Choosing operators to bound an observable: 5 electrons in 5 orbitals of ON···H···H with H1 1.10 Å from N and 1.48 Å from H4

The reacting complex ON···H···H, with H1 1.10 Å from N and 1.48 Å from H4, in a straight line. Bond lengths in Å: N–O 1.20. We keep 5 electrons in 5 localized ROHF/6-31G* orbitals of the doublet, and freeze the other 12. Filled in the mean field: 1 = π(N–O), 2 = σ(H1–N). Half filled: 3 = s(H4). Empty: 4 = π*(N–O), 5 = σ*(H1–N).

Let a_p and b_p remove an up and a down electron from orbital p, and E_pq = a_p†a_q + b_p†b_q. Then H = Σ h_pq E_pq + ½ Σ (pq|rs) (E_pq E_rs − δ_qr E_ps) is defined by these rounded integrals, with h_pq = h_qp and (pq|rs) = (qp|rs) = (rs|pq). Any others are set to zero. That can drop small repulsion integrals. With that and the rounding, this H is only a model of the active space. Energies are in millihartree.
h11 = −2179, h22 = −2671, h33 = −1476, h44 = −1951, h55 = −1688, h14 = −184, h23 = 115, h25 = 142, h35 = −196
(11|11) = 581, (11|22) = 413, (11|33) = 195, (11|44) = 571, (11|55) = 388, (22|22) = 738, (22|33) = 300, (22|44) = 477, (22|55) = 658, (33|33) = 597, (33|44) = 206, (33|55) = 335, (44|44) = 613, (44|55) = 447, (55|55) = 642
(12|12) = 16, (14|14) = 184, (15|15) = 9, (23|23) = 26, (24|24) = 27, (25|25) = 169, (34|34) = 2, (35|35) = 39, (45|45) = 18
(11|14) = −54, (11|23) = −47, (11|25) = −84, (11|35) = 53, (22|14) = 118, (22|23) = −73, (22|25) = −31, (22|35) = 65, (33|14) = 23, (33|23) = 50, (33|25) = 35, (33|35) = −80, (44|14) = 14, (44|23) = −59, (44|25) = −114, (44|35) = 63, (55|14) = 102, (55|23) = −48, (55|25) = 5, (55|35) = 50
(12|13) = −3, (12|15) = −10, (12|24) = 20, (12|34) = −4, (12|45) = −14, (13|15) = 2, (13|24) = −3, (13|45) = 3, (14|23) = −21, (14|25) = −46, (14|35) = 16, (15|24) = −13, (15|34) = 3, (15|45) = 12, (23|25) = 37, (23|35) = −24, (24|34) = −5, (24|45) = −20, (25|35) = −26, (34|45) = 4

E₀ is the lowest energy of this finite-basis H for 5 electrons with total spin 1/2. ⟨H⟩ is linear in the moments γ_pq = ⟨E_pq⟩ and Γ(pq|rs) = ⟨E_pq E_rs⟩ − δ_qr γ_ps, the spin-free one- and two-electron reduced density matrices (RDMs). As H is real, we can take the state to be real, with γ_pq = γ_qp and Γ(pq|rs) = Γ(rs|pq) = Γ(qp|sr). Minimizing ⟨H⟩ over all values of the moments that meet a chosen set of necessary conditions is a semidefinite program, and gives a lower bound (the variational 2-RDM method, or bootstrap).

Our operators are the excitations E_pq, the triplet excitations M_pq = √6 b_p†a_q, the singlet pairs S_pq = b_q a_p + b_p a_q, the triplet pairs T_pq = √6 a_q a_p, the hole pairs S† and T†, and c_p = √2 a_p and c†. The square roots only clear fractions. Averaging a state over all directions of its spin leaves γ and Γ unchanged, so we always do so, for trial states too. Then γ and Γ determine the averages of our operators' products. Normal ordering gives
⟨E_pq†E_rs⟩ = δ_pr γ_qs + Γ(qp|rs)
⟨M_pq†M_rs⟩ = 3δ_pr γ_qs − Γ(qp|rs) − 2Γ(qs|rp)
⟨S_pq†S_rs⟩ = Γ(pr|qs) + Γ(ps|qr)
⟨T_pq†T_rs⟩ = Γ(pr|qs) − Γ(ps|qr)
For holes, add 2δ_pq w_rs + 2δ_rs w_pq − δ_ps w_rq − δ_rq w_ps to each Γ(pq|rs), where w = δ − γ.

The N-representability conditions that we impose are:
- Sum rules, two for the number of electrons and one for the total spin: Σ γ_pp = 5, Σ_r Γ(pq|rr) = 4γ_pq and Σ Γ(pq|qp) = −4.
- Box bounds: 0 ≤ γ_pp ≤ 2, 0 ≤ Γ(pp|qq) ≤ 4, and any other γ is within ±1 and Γ within ±2.
- ⟨A†A⟩ ≥ 0 for each single operator A above.
- The square O†O has ⟨O†O⟩ ≥ 0 for every real combination O of the operators in a chosen basis, so that their moment matrix ⟨A†B⟩ is positive semidefinite. It has a block for each type of operator, and the constant 1 counts as type E. Complete blocks give the P (S, T), Q (S†, T†) and G (E, M) conditions.

This H is small enough to diagonalize, so we do that first. To make a trial state, we take the main kets of the exact lowest state, and optimize and round their amplitudes. This trial state, which we don't normalize, gives an upper bound. In its kets, pq creates the singlet pair a_p†b_q† + a_q†b_p†, pp creates a_p†b_p†, and a lone p creates a_p†.
ψ = 100|11 22 3⟩ − 23|22 44 3⟩ − 9|11 55 3⟩ + 3|11 33 5⟩ − 3|11 35 2⟩ + 3|14 22 3⟩ − 2|11 55 2⟩ − 2|12 45 3⟩ + 2|44 55 3⟩ − |11 25 3⟩ − |11 44 3⟩ − |14 22 5⟩ + |14 25 3⟩ − |14 33 2⟩ + |35 44 2⟩
Its energy is U ≈ −7338.693, and its correlation energy, counted from its first ket, is 66. The orbitals hold 1.90, 1.98, 1.00, 0.10 and 0.02 electrons. By the gap we mean U minus the lower bound, and by a gain or loss a rise or fall of the lower bound. We also solve with complete blocks beforehand, and use that bound and E₀ to judge our progress and decide when to stop.

We want to bound X = γ44 in the lowest state with this number and spin. It is the number of electrons in orbital 4, and is 0.105 in ψ. That lowest state has ⟨H⟩ ≤ U, so we add that to the conditions, and find the least and the greatest X that they allow. We start from the 66 operators that come nearest to annihilating ψ, add 8 by a greedy search for the energy's bound, and drop 26 that add little to it. That gives this basis:
Block E: all but the constant, E31, E32, E33, E43, E51 and E54
Block M: M11, M22, M23, M25, M35, M44, M55
Block S: S11, S14, S25, S33, S35, S44, S55
Block S†: all but S15†, S34†, S35†, S44†, S45† and S55†
Block T: T25, T35
Block T†: T14†, T23†, T25†, T35†

We first find the interval that complete blocks allow, so that we can stop if ours gets nearly as narrow. At each step we look for single operators or groups of up to three that would rule out the solution at either end, and shortlist them by cheap estimates that use ψ. We try each candidate by solving for both ends again, and keep the one that narrows the interval most per operator. Those that we show or work through are picked afterwards: the winner, the best for each end and for the energy, and a sample that favours the better ones. We give each with the lowest eigenvalue that its block would have at each end's solution, and with what it would gain for the energy's own lower bound. The ends are rounded outwards, and their rises and falls follow from the rounded ends. Choices are made before rounding, and ties or very near ties are broken arbitrarily. Gains, losses and computed bounds follow from the rounded gaps, so a very small gain or loss shows as zero. Moments, matrix entries, weights and other diagnostics are each rounded from unrounded values, so they can disagree in the last digits, or show as zero when small. Numbers are computed in floating point unless they are called proved. Proved bounds are also rounded outwards, and the proof rounds U up. By the minimizer we mean the optimal moments, taken near their analytic centre if they aren't unique.

Step 1. Now 0.000 ≤ X ≤ 0.758, and the gap is 72.8. We try 21 candidates, and show 10.
The solution with the greatest X has Γ(33|44) = 1.01 (0.10 in ψ), Γ(25|33) = −0.54 (0.01 in ψ; coefficient 70 in ⟨H⟩, counting every term with this moment), γ33 = 0.93, γ44 = 0.76, γ55 = 0.09, Γ(25|44) = 0.23, Γ(25|52) = 0.01, Γ(33|33) = 0.01 and Γ(44|44) = 0.28. For O = E25 + 0.9 E33 − 0.7 E44,
⟨O†O⟩ = [γ55 + Γ(25|52)] + 0.81[γ33 + Γ(33|33)] + 0.49[γ44 + Γ(44|44)] + 1.8Γ(25|33) − 1.4Γ(25|44) − 1.26Γ(33|44) = 0.10 + 0.76 + 0.51 − 0.97 − 0.32 − 1.27 = −1.19, against 0.81 in ψ.
add | eigenvalue at the least X | at the greatest | rise of the least X | fall of the greatest | gain for the energy
E33 | −0.061 | −1.1 | 0.000 | 0.249 | 15.6
E43 | −1.6 | −1.8 | 0.002 | 0.092 | 12.8
E51 | −1.3 | −1.2 | 0.002 | 0.062 | 13.0
M14, M53 | −2.8 | −2.6 | 0.002 | 0.062 | 12.0
M32 | −0.062 | −1.7 | 0.000 | 0.116 | 7.4
M41 | −2.0 | −2.5 | 0.002 | 0.059 | 12.8
S13, S45 | −1.6 | −1.7 | 0.002 | 0.054 | 10.6
S22 | −0.17 | −1.2 | 0.002 | 0.170 | 18.3
S44† | −0.00047 | −1.3 | 0.000 | 0.120 | 12.4
T13, T45 | −1.0 | −1.2 | 0.001 | 0.042 | 7.6
We keep E33, which counts the electrons in s(H4).

Step 2. Now 0.000 ≤ X ≤ 0.509, and the gap is 57.2. We try 21 candidates, and show 7.
The solution with the greatest X has Γ(15|34) = −2 (0.01 in ψ; coefficient 6 in ⟨H⟩), Γ(11|33) = 1.55, Γ(13|31) = −0.90, Γ(14|35) = −0.08, Γ(44|55) = 0.06 and Γ(45|54) = 0.01. For O = T45 − 0.6 T13,
⟨O†O⟩ = [Γ(44|55) − Γ(45|54)] + 0.36[Γ(11|33) − Γ(13|31)] − 1.2[Γ(14|35) − Γ(15|34)] = 0.05 + 0.88 − 2.30 = −1.37, against 1.1 in ψ.
add | at the least | at the greatest | rise | fall | energy
E43 | −1.6 | −1.7 | 0.003 | 0.063 | 12.5
E51 | −1.3 | −1.2 | 0.004 | 0.057 | 13.8
M41 | −2.0 | −2.5 | 0.003 | 0.060 | 14.0
M52 | −0.23 | −0.39 | 0.003 | 0.064 | 15.7
S22 | −0.16 | −0.36 | 0.003 | 0.089 | 19.4
S35† | −0.088 | −0.47 | 0.000 | 0.040 | 5.4
T13, T45 | −1.0 | −1.0 | 0.002 | 0.040 | 8.8
We keep S22, which takes a singlet pair from σ(H1–N).

Step 3. Now 0.003 ≤ X ≤ 0.420, and the gap is 37.8. We try 22 candidates, and show 8.
The solution with the greatest X has Γ(22|22) = 1.858 (1.97 in ψ), γ22 = 1.925, γ55 = 0.04, Γ(25|25) = −0.24 and Γ(55|55) = 0.03. For O = S22† + 0.1 S55†,
⟨O†O⟩ = [4 − 4γ22 + 2Γ(22|22)] + 0.01[4 − 4γ55 + 2Γ(55|55)] + 0.4Γ(25|25) = 0.016 + 0.039 − 0.096 = −0.041, against 0.0042 in ψ.
add | at the least | at the greatest | rise | fall | energy
E43 | −1.6 | −1.7 | 0.009 | 0.076 | 12.9
M52 | −0.053 | −0.057 | 0.002 | 0.005 | 1.2
S13, S45 | −1.6 | −1.7 | 0.008 | 0.059 | 11.2
S34† | −0.058 | −0.0064 | 0.001 | 0.000 | 0.2
S44† | −0.0086 | −0.93 | 0.001 | 0.032 | 3.0
S45† | −1.3 | −1.4 | 0.010 | 0.055 | 11.9
S55† | −0.061 | −0.055 | 0.002 | 0.012 | 1.9
T14 | −0.0048 | −0.19 | 0.000 | 0.008 | 0.5
We keep E43, which moves an electron from s(H4) to π*(N–O).

Step 4. Now 0.012 ≤ X ≤ 0.344, and the gap is 24.87. We try 24 candidates, and show 5.
The solution with the least X has Γ(15|43) = 0.009 (0.000 in ψ; coefficient 6 in ⟨H⟩) and Γ(13|45) = −0.007 (0.000 in ψ; coefficient 6 in ⟨H⟩). For A = T14 and B = T35,
⟨A†A⟩ = Γ(11|44) − Γ(14|41) = 0.0008
⟨A†B⟩ = Γ(13|45) − Γ(15|43) = −0.015, ⟨B†B⟩ = Γ(33|55) − Γ(35|53) = 0.034
So O = A + 0.4B has ⟨O†O⟩ = −0.0058, against 0.0077 in ψ.
add | at the least | at the greatest | rise | fall | energy
E32 | −0.064 | −0.068 | 0.008 | 0.027 | 4.82
M41, M52 | −0.11 | −0.29 | 0.008 | 0.024 | 4.66
S12, S45 | −0.027 | −0.036 | 0.002 | 0.003 | 0.82
S45† | −0.036 | −0.031 | 0.002 | 0.001 | 0.46
T14 | −0.0087 | −0.015 | 0.000 | 0.000 | 0.07
We keep E32, which moves an electron from σ(H1–N) to s(H4).

Step 5. Now 0.020 ≤ X ≤ 0.317, and the gap is 20.05. We try 24 candidates, and show 6.
The solution with the greatest X has Γ(44|44) = 0.303 (0.10 in ψ), γ22 = 1.94, γ44 = 0.317, γ55 = 0.035, Γ(22|55) = 0.009, Γ(24|45) = 0.003, Γ(25|25) = −0.245, Γ(25|44) = 0.043 and Γ(25|52) = 0.008. For O = M25 + 0.6 M44 − 0.1 M52,
⟨O†O⟩ = [3γ55 − 2Γ(22|55) − Γ(25|52)] + 0.36[3γ44 − 3Γ(44|44)] + 0.01[3γ22 − 2Γ(22|55) − Γ(25|52)] − 1.08[2Γ(24|45) + Γ(25|44)] + 0.6Γ(25|25) = 0.079 + 0.015 + 0.058 − 0.053 − 0.147 = −0.048, against 0.011 in ψ.
add | at the least | at the greatest | rise | fall | energy
E54 | −0.012 | −0.016 | 0.000 | 0.001 | 0.22
M14, M41 | −0.074 | −0.54 | 0.004 | 0.022 | 3.65
M14, M52 | −0.093 | −0.061 | 0.006 | 0.013 | 2.08
M33, M41, M52 | −0.12 | −0.33 | 0.017 | 0.069 | 10.16
M41, M52 | −0.085 | −0.24 | 0.008 | 0.035 | 5.33
M52 | −0.037 | −0.048 | 0.002 | 0.011 | 1.07
We keep M33, M41 and M52.

Step 6. Now 0.037 ≤ X ≤ 0.248, and the gap is 9.89. We try 23 candidates, and show 9.
The solution with the greatest X has Γ(11|11) = 1.725 (1.89 in ψ), Γ(14|14) = −0.623 (−0.43 in ψ; coefficient 184 in ⟨H⟩), γ11 = 1.774, γ44 = 0.25 and Γ(44|44) = 0.24. For O = S11† + 0.3 S44†,
⟨O†O⟩ = [4 − 4γ11 + 2Γ(11|11)] + 0.09[4 − 4γ44 + 2Γ(44|44)] + 1.2Γ(14|14) = 0.354 + 0.313 − 0.748 = −0.081, against 0.019 in ψ.
add | at the least | at the greatest | rise | fall | energy
M14 | −0.073 | −0.11 | 0.002 | 0.004 | 0.57
M15, M51 | 0 | −0.016 | 0.000 | 0.001 | 0.01
M21, M45, M54 | −0.010 | 0 | 0.000 | 0.000 | 0.00
M53 | −0.0057 | −0.010 | 0.001 | 0.002 | 0.26
S23 | −0.073 | −0.034 | 0.002 | 0.003 | 0.46
S15† | −0.014 | 0 | 0.000 | 0.000 | 0.01
S35† | −0.0026 | −0.0052 | 0.000 | 0.000 | 0.00
S44† | −0.048 | −0.14 | 0.001 | 0.017 | 0.96
S55† | −0.0028 | −0.0089 | 0.000 | 0.001 | 0.02
We keep S44†, which puts a singlet pair into π*(N–O).

Step 7. Now 0.038 ≤ X ≤ 0.231, and the gap is 8.93. We try 21 candidates, and show 7.
The solution with the greatest X has Γ(11|22) = 3.51 (3.75 in ψ) and γ44 = 0.23 (0.10 in ψ). For A = S12†, B = S24†, C = S13† and D = S45†,
⟨A†A⟩ = 2 − γ11 − γ22 + Γ(11|22) + Γ(12|21) = 0.0237
⟨A†B⟩ = −γ14 + Γ(12|24) + Γ(14|22) = −0.0148, ⟨B†B⟩ = 2 − γ22 − γ44 + Γ(22|44) + Γ(24|42) = 0.0184
⟨A†C⟩ = −γ23 + Γ(11|23) + Γ(12|31) = −0.027, ⟨B†C⟩ = Γ(12|34) + Γ(14|32) = −0.015, ⟨C†C⟩ = 2 − γ11 − γ33 + Γ(11|33) + Γ(13|31) = 0.15
⟨A†D⟩ = Γ(14|25) + Γ(15|24) = 0.138, ⟨B†D⟩ = −γ25 + Γ(24|45) + Γ(25|44) = 0.005, ⟨C†D⟩ = Γ(14|35) + Γ(15|34) = −0.06, ⟨D†D⟩ = 2 − γ44 − γ55 + Γ(44|55) + Γ(45|54) = 1.75
So O = A + 0.8B + 0.2C − 0.1D has ⟨O†O⟩ = −0.0063, against 0.019 in ψ.
add | at the least | at the greatest | rise | fall | energy
E51 | −0.0069 | −0.0053 | 0.001 | 0.002 | 0.24
E54 | −0.016 | −0.025 | 0.002 | 0.007 | 0.75
M14 | −0.058 | −0.17 | 0.003 | 0.007 | 0.82
S12, S45 | −0.0021 | −0.0041 | 0.000 | 0.001 | 0.04
S15† | −0.010 | −0.00020 | 0.000 | 0.000 | 0.01
S45† | −0.0068 | −0.0049 | 0.000 | 0.001 | 0.09
T23 | −0.00044 | −0.00015 | 0.000 | 0.000 | 0.02
We keep M14, which moves an electron from π*(N–O) to π(N–O) and flips its spin.

Step 8. Now 0.041 ≤ X ≤ 0.224, and the gap is 8.11. We try 19 candidates, and show 9.
The solution with the greatest X has Γ(11|11) = 1.77 (1.89 in ψ) and Γ(14|14) = −0.61 (−0.43 in ψ; coefficient 184 in ⟨H⟩). For A = S14†, B = S11†, C = S44† and D = S35†,
⟨A†A⟩ = 2 − γ11 − γ44 + Γ(11|44) + Γ(14|41) = 0.01012
⟨A†B⟩ = −2γ14 + 2Γ(11|14) = 0.06178, ⟨B†B⟩ = 4 − 4γ11 + 2Γ(11|11) = 0.4242
⟨A†C⟩ = −2γ14 + 2Γ(14|44) = −0.1711, ⟨B†C⟩ = 2Γ(14|14) = −1.2176, ⟨C†C⟩ = 4 − 4γ44 + 2Γ(44|44) = 3.536
⟨A†D⟩ = Γ(13|45) + Γ(15|43) = 0.004, ⟨B†D⟩ = 2Γ(13|15) = 0.060, ⟨C†D⟩ = 2Γ(34|54) = −0.026, ⟨D†D⟩ = 2 − γ33 − γ55 + Γ(33|55) + Γ(35|53) = 1.00
So O = A − 0.9B − 0.26C + 0.04D has ⟨O†O⟩ = −0.0012, against 0.031 in ψ.
add | at the least | at the greatest | rise | fall | energy
E54 | −0.017 | −0.026 | 0.004 | 0.008 | 1.17
M13, M15 | −0.018 | −0.013 | 0.000 | 0.000 | 0.02
M15, M51 | −0.013 | −0.015 | 0.000 | 0.000 | 0.06
M32 | −0.014 | −0.0090 | 0.002 | 0.004 | 0.51
M53 | −0.0059 | −0.0048 | 0.001 | 0.001 | 0.20
S15† | −0.0082 | 0 | 0.000 | 0.000 | 0.00
S35† | −0.0034 | −0.0012 | 0.000 | 0.000 | 0.02
S55† | −0.035 | −0.031 | 0.002 | 0.005 | 0.80
T14 | −0.0031 | −0.0049 | 0.000 | 0.001 | 0.09
We keep E54, which moves an electron from π*(N–O) to σ*(H1–N).

Step 9. Now 0.045 ≤ X ≤ 0.216, and the gap is 6.94. We try 20 candidates, and show 7.
The solution with the least X has Γ(11|55) = 0.050 (0.039 in ψ). For A = M15 and B = M51,
⟨A†A⟩ = 3γ55 − 2Γ(11|55) − Γ(15|51) = 0.0016
⟨A†B⟩ = −3Γ(15|15) = 0.143, ⟨B†B⟩ = 3γ11 − 2Γ(11|55) − Γ(15|51) = 5.79
So O = A − 0.02B has ⟨O†O⟩ = −0.0018, against 0.010 in ψ.
add | at the least | at the greatest | rise | fall | energy
E31 | −0.0025 | −0.0024 | 0.000 | 0.001 | 0.07
M15, M42, M43 | −0.0041 | −0.0058 | 0.000 | 0.000 | 0.02
M15, M51 | −0.0019 | 0 | 0.000 | 0.000 | 0.00
M32 | −0.0080 | −0.0090 | 0.002 | 0.004 | 0.44
M53 | −0.0046 | −0.0063 | 0.000 | 0.001 | 0.15
S23 | −0.015 | −0.0089 | 0.001 | 0.001 | 0.18
S55† | −0.019 | −0.014 | 0.001 | 0.003 | 0.24
We keep M32, which moves an electron from σ(H1–N) to s(H4) and flips its spin.

Step 10. Now 0.047 ≤ X ≤ 0.212, and the gap is 6.50. We try 19 candidates, and show 6.
The solution with the least X has γ44 = 0.05 (0.10 in ψ). For A = E34, B = E21, C = E54 and D = E31,
⟨A†A⟩ = γ44 + Γ(34|43) = 0.0027
⟨A†B⟩ = Γ(12|34) = 0.0030, ⟨B†B⟩ = γ11 + Γ(12|21) = 0.023
⟨A†C⟩ = Γ(34|45) = −0.0018, ⟨B†C⟩ = Γ(12|54) = 0.023, ⟨C†C⟩ = γ44 + Γ(45|54) = 0.045
⟨A†D⟩ = γ14 + Γ(13|34) = 0.053, ⟨B†D⟩ = Γ(12|31) = −0.031, ⟨C†D⟩ = Γ(13|54) = −0.005, ⟨D†D⟩ = γ11 + Γ(13|31) = 0.97
So O = A − 0.4B + 0.2C − 0.07D has ⟨O†O⟩ = −0.0029, against 0.054 in ψ.
add | at the least | at the greatest | rise | fall | energy
E31 | −0.0037 | −0.0021 | 0.000 | 0.001 | 0.09
M13, M15, M51 | −0.0089 | 0 | 0.000 | 0.000 | 0.00
S23 | −0.015 | −0.0080 | 0.001 | 0.001 | 0.17
S35† | −0.0015 | −0.0039 | 0.000 | 0.001 | 0.05
S55† | −0.020 | −0.015 | 0.001 | 0.003 | 0.27
T23 | −0.000052 | −0.000036 | 0.000 | 0.000 | 0.00
We keep S55†, which puts a singlet pair into σ*(H1–N).

We have added 12 operators. We stop here, because little is left to gain in this way. A greedy search for the energy's bound, in which we allow larger groups, would have added the constant, E32, E43, E54, M14, M32, M33, M41, M52, S22, S44† and S55† instead.
basis | least X | greatest X | energy's gap
chosen for X | 0.048 | 0.209 | 6.23
chosen for the energy | 0.048 | 0.209 | 6.23
complete | 0.051 | 0.202 | 5.46

For a proof, we bound H + fX from below with our basis, where 1/|f| is about the multiplier of the energy condition at each end. The certificates, rounded to rational numbers and verified in exact arithmetic, prove that in every state with this number and spin:
⟨H⟩ + 240X ≥ −7327.15, so ⟨H⟩ ≤ −7338.69 gives X ≥ 0.048.
⟨H⟩ − 120X ≥ −7363.74, so ⟨H⟩ ≤ −7338.69 gives X ≤ 0.209.
So we have proved 0.048 ≤ X ≤ 0.209 in the lowest state of this H with this number and spin. The exact state from our earlier diagonalization has X ≈ 0.110.